Casimir bounds for V₈ as an 8-site fragment of the body-centred cubic lattice

Sites 1, 4 are V³⁺ (s = 1); sites 2, 3, 5, 6, 7, 8 are V⁴⁺ (s = 1/2). H = Σ J Sᵢ·Sⱼ over 13 bonds (model values, cm⁻¹):
J = 200 on 2–5, 2–6, 3–7, 5–8, 7–8
J = 60 on 1–2, 1–3, 2–7, 3–5, 4–6, 4–7, 6–8
J = 30 on 1–4
Bound E₀, the lowest of its 576 energies, by splitting H into solvable pieces.

Bounds are rounded outwards (lower ones down, upper ones up). Gaps, the slack and its shares come from the printed numbers.

If H is a sum of pieces, E₀ is at least the sum of their lowest eigenvalues. S(A) sums the spins on the sites A, so S(A)² = Σ s(s+1) + 2Σ Sᵢ·Sⱼ. Two such spins of sizes a and b, coupled to c (written a ⊗ b → c), have S(A)·S(B) = [c(c+1) − a(a+1) − b(b+1)]/2. Images are under (1 4)(2 7)(3 6)(5 8).

Minimizing each bond, E₀ ≥ −4×60×(1/2)×(1 + 1) − 30×1×(1 + 1) − 5×200×(1/2)×(1/2 + 1) − 3×60×(1/2)×(1/2 + 1) = −1185. That would need S₂·S(1,5,6,7) = −1 − 3×0.75 = −3.25, below its minimum −1.75.

A star is a site with some of its neighbours. A linear program shares the couplings among stars:
  60 S₂·S(1,5,6) ≥ −60×(1/2)×(2 + 1) = −90; likewise S₇·S(3,4,8)
  30 S₂·S(5,6,7) ≥ −30×(1/2)×(3/2 + 1) = −37.5; likewise S₇·S(2,3,8)
  60 S₃·S(1,5,7) ≥ −60×(1/2)×(2 + 1) = −90; likewise S₆·S(2,4,8)
  10 S₂·S(5,6) ≥ −10×(1/2)×(1 + 1) = −10; likewise S₇·S(3,8)
  100 S₅·S(2,8) ≥ −100×(1/2)×(1 + 1) = −100; likewise S₈·S(5,7)
  30 S₁·S₄ ≥ −30×1×(1 + 1) = −60
  40 S₂·S₆ ≥ −40×(1/2)×(1/2 + 1) = −30; likewise S₃·S₇
Pairs in several pieces get their full J: 100 + 60 + 30 + 10 = 200 on 2–5; 2×60 + 40 + 30 + 10 = 200 on 2–6; 2×30 = 60 on 2–7; 2×100 = 200 on 5–8 (and pairs equivalent by symmetry). So E₀ ≥ −2×90 − 2×37.5 − 2×90 − 2×10 − 2×100 − 60 − 2×30 = −775. Bicliques such as S(1,7)·S(2,3,4) gain nothing.

Any state's mean energy bounds E₀ from above. A collinear state with 2, 3, 4, 8 down satisfies every bond and gives −5×50 − 5×30 − 3×15 = −445. In a coupled state Sᵢ acts as gᵢS(A) (projection theorem), with g = 1 at first. Joining A to B adds the energy K times the product S(A)·S(B), where K = Σ J gᵢgⱼ over the bonds between them:
  Align S(1,7) to 3/2: g = 1/3 for s = 1/2 and 2/3 for s = 1.
  Align S(2,8) to 1: g = 1/2.
  S(2,8) with S₅, 1 ⊗ 1/2 → 1/2: product (0.75 − 2 − 0.75)/2 = −1, K = 2×200×(1/2) = 200, energy −200; g scales by (2 − 1)/0.75 = 4/3 and −1/3.
  S(1,7) with S₃, 3/2 ⊗ 1/2 → 1: product (2 − 3.75 − 0.75)/2 = −1.25, K = 60×(2/3) + 200×(1/3) = 320/3, energy −400/3; g scales by (3.75 − 1.25)/2 = 5/4 and −1/4.
  S(1,3,7) with S₆, 1 ⊗ 1/2 → 3/2: product (3.75 − 2 − 0.75)/2 = 0.5, K = 0, energy 0; g scales by (2 + 0.5)/3.75 = 2/3 and 1/3.
  S(2,5,8) with S₄, 1/2 ⊗ 1 → 3/2: product (3.75 − 0.75 − 2)/2 = 0.5, K = 0, energy 0; g scales by (0.75 + 0.5)/3.75 = 1/3 and 2/3.
  S(1,3,6,7) with S(2,4,5,8), 3/2 ⊗ 3/2 → 0: product (0 − 3.75 − 3.75)/2 = −3.75, K = 6430/81, energy −16075/54.
So E₀ ≤ −200 − 400/3 − 16075/54 = −34075/54, with S = 0.

method | certified E₀ | relative gap to −682.16
13 bonds | ≥ −1185.00 | 74%
+ 46 stars | ≥ −775.00 | 14%
+ 18 bicliques | ≥ −775.00 | 14%
+ mixtures of S(A)², S(B)², S(A)·S(B) (<0.1 s) | ≥ −775.00 | 14%
SDP, ⟨O†O⟩ ≥ 0 for O linear in the spins (16 moments, <0.1 s) | ≥ −1238.94 | 82%
SDP, O quadratic (152 moments, <0.1 s) | ≥ −683.84 | 0.25%
collinear | ≤ −445.00 | 35%
coupled | ≤ −631.01 | 7.5%
diagonalization (blocks ≤ 43, <0.1 s) | −682.17 to −682.16 | 0

Uncertified ⟨Sᵢ·Sⱼ⟩, averaged over images, in the ground state (coupled state in brackets): −0.527 (−0.579) on 1–2, −0.662 (−0.833) on 1–3, −1.659 (−1.389) on 1–4, −0.379 (−0.366) on 2–5, −0.480 (−0.347) on 2–6, −0.215 (−0.231) on 2–7, −0.265 (−0.174) on 3–5, −0.508 (−0.500) on 5–8. The last split's slack, −682.16 + 775 = 92.84, divides among its pieces by how far their means in that state (from unrounded correlations) exceed their minima:
piece | mean | minimum | share with images
100 S₅·S(2,8) | −88.7 | −100 | 24%
40 S₂·S₆ | −19.2 | −30 | 23%
60 S₂·S(1,5,6) | −83.1 | −90 | 15%
60 S₃·S(1,5,7) | −84.4 | −90 | 12%
30 S₂·S(5,6,7) | −32.2 | −37.5 | 11%
30 S₁·S₄ | −49.8 | −60 | 11%
10 S₂·S(5,6) | −8.6 | −10 | 3%
Rounding makes the shares total 99%.

Diagonalization finds S = 0 for the ground state. It puts other total spins, led by 1, above −638.07, so at least 44.09 cm⁻¹ higher.